A four-state model of the dipole moment μ_y of 2-thiouracil, bounded by hand

2-Thiouracil, C₄H₄N₂OS, is the planar ring NH–C(S)–NH–C(O)–CH–CH, numbered 1 to 6 in that order, with S7 on C2 and O8 on C4. The ring atoms lie on a circle in the yz plane, with z pointing from its centre to N1 and numbers increasing from +z towards +y, and outside bonds are radial. It has N1–C2 = 1.37, C2–N3 = 1.37, N3–C4 = 1.40, C4–C5 = 1.47, C5–C6 = 1.36, C6–N1 = 1.37, C2–S7 = 1.67, C4–O8 = 1.22, N–H = 1.01 and C–H = 1.09 Å. Take the Coulomb Hamiltonian Ĥ of 10 π electrons (56 more are frozen) in 8 orbitals: π₁² π₂² π₃² π₄² π₅² of Hartree–Fock (RHF) in cc-pVDZ, and the 3 virtual π combinations closest to the STO-3G space. A is the dipole moment μ_y, Σqy over all charges q, about the centre of nuclear charge (in D).

Keep only the RHF determinant Φ and the normalized parts π₄² → π₆² of ĤΦ, π₅ → π₇ of AΦ and π₃ π₄ → π₆ π₈ of ĤΦ. In that order, rounding defines a finite model. With rows separated by semicolons, the energy above Φ's, in 0.01 Eh, is
H = [0, 5, 0, 6; 5, 71, 0, −9; 0, 0, 34, 0; 6, −9, 0, 111],
and A = −4.276 + 0.1B, with
B = [0, 0, 38, 0; 0, 0, 0, 0; 38, 0, 45, 0; 0, 0, 0, 30].
Enclose ⟨B⟩ in the lowest eigenvector ψ of H, whose eigenvalue is E₀. Bounds are rounded outwards.

The bounds on s² and 2sΔ, and the second proof's energy U, are rounded up before they are used. Widths and the percentage come from the printed numbers.

Without its first row and column, H has Gershgorin discs that start at 71 − 9 = 62, 34 and 111 − 9 = 102. By interlacing, its second eigenvalue is at least β = 34. The discs of B give −38 ≤ B ≤ 83. A trial vector with mean energy U and variance σ² is within an angle of ψ whose sine s obeys s² ≤ σ²/(σ² + (β − U)²). If B has mean b and variance Δ² in it, splitting ψ along and across it gives b − 2sΔ − s²(b + 38) ≤ ⟨B⟩ ≤ b + 2sΔ + s²(83 − b).

Φ itself has U = b = 0, σ² = 5² + 6² = 61 and Δ² = 38² = 1444. So s² ≤ 61/(61 + 34²) ≈ 0.0502, 2sΔ ≤ 17.1, and ⟨B⟩ lies in [−20, 22].

First-order perturbation theory gives (1, −5/71, 0/34, −6/111), and 20 times that rounds to v = (20, −1, 0, −1). Then v·v = 402, Hv = (−11, 38, 0, 18) and Bv = (0, 0, 760, −30), so U = −276/402 ≈ −0.68657, σ² = 1889/402 − U² ≈ 4.2276, b = 30/402 ≈ 0.075 and Δ² = 578500/402 − b² ≈ 1439. So s² ≤ 4.2276/(4.2276 + 34.687²) ≈ 0.00351, 2sΔ ≤ 4.50, and ⟨B⟩ lies in [−4.6, 4.9].

Correcting each entry but the first by its residual over H_ii − U gives (20, −1 − 37.3/71.7, 0/34.7, −1 − 17.3/111.7), and 5 times that rounds to v = (100, −8, 0, −6). Then v·v = 10100, Hv = (−76, −14, 0, 6) and Bv = (0, 0, 3800, −180), so U = −7524/10100 ≈ −0.7449505, σ² = 6008/10100 − U² ≈ 0.039900, b = 1080/10100 ≈ 0.107 and Δ² = 14472400/10100 − b² ≈ 1433. So s² ≤ 0.039900/(0.039900 + 34.745²) ≈ 3.31×10⁻⁵, 2sΔ ≤ 0.436, and ⟨B⟩ lies in [−0.34, 0.55].

A second proof needs no gap. If H + λB − L is positive, its mean in ψ gives λ⟨B⟩ ≥ L − E₀ ≥ L − U, with U = −0.74495 from the last v. Each L is just under the lowest eigenvalue of H + λB, found numerically, at the best of 12 round λ of each sign. For λ = 0.005 and L = −0.746 that matrix is [0.746, 5, 0.19, 6; 5, 71.746, 0, −9; 0.19, 0, 34.971, 0; 6, −9, 0, 111.896]. Eliminating from the last row up, exactly but shown rounded, leaves [0.424273, 5.482591, 0.19; 5.482591, 71.022114, 0; 0.19, 0, 34.971], then [0.42324, 5.482591; 5.482591, 71.022114], and finally 0.42324 − 5.482591²/71.022114 ≈ 9×10⁻⁶. All pivots are positive, so ⟨B⟩ ≥ (−0.746 + 0.74495)/0.005 = −0.21.

For λ = −0.005 and L = −0.74708 that matrix is [0.74708, 5, −0.19, 6; 5, 71.74708, 0, −9; −0.19, 0, 34.52208, 0; 6, −9, 0, 111.59708]. Eliminating from the last row up, exactly but shown rounded, leaves [0.424491, 5.483884, −0.19; 5.483884, 71.021255, 0; −0.19, 0, 34.52208], then [0.423445, 5.483884; 5.483884, 71.021255], and finally 0.423445 − 5.483884²/71.021255 ≈ 9×10⁻⁶. All pivots are positive, so ⟨B⟩ ≤ (−0.74708 + 0.74495)/(−0.005) = 0.426.

The second proof's interval is 1.4 times narrower than the first proof's best. Together they put ⟨B⟩ in [−0.21, 0.426], and this model's ⟨A⟩ in [−4.297, −4.2334] D. Diagonalization (uncertified) gives E₀ = −0.74550, a second eigenvalue of 34.0 against β = 34, and ⟨B⟩ = 0.107, of whose size the width is 594%. With all ¹A′ states of these orbitals, ⟨A⟩ would be −4.08; the bounds cover neither the truncation nor the rounding.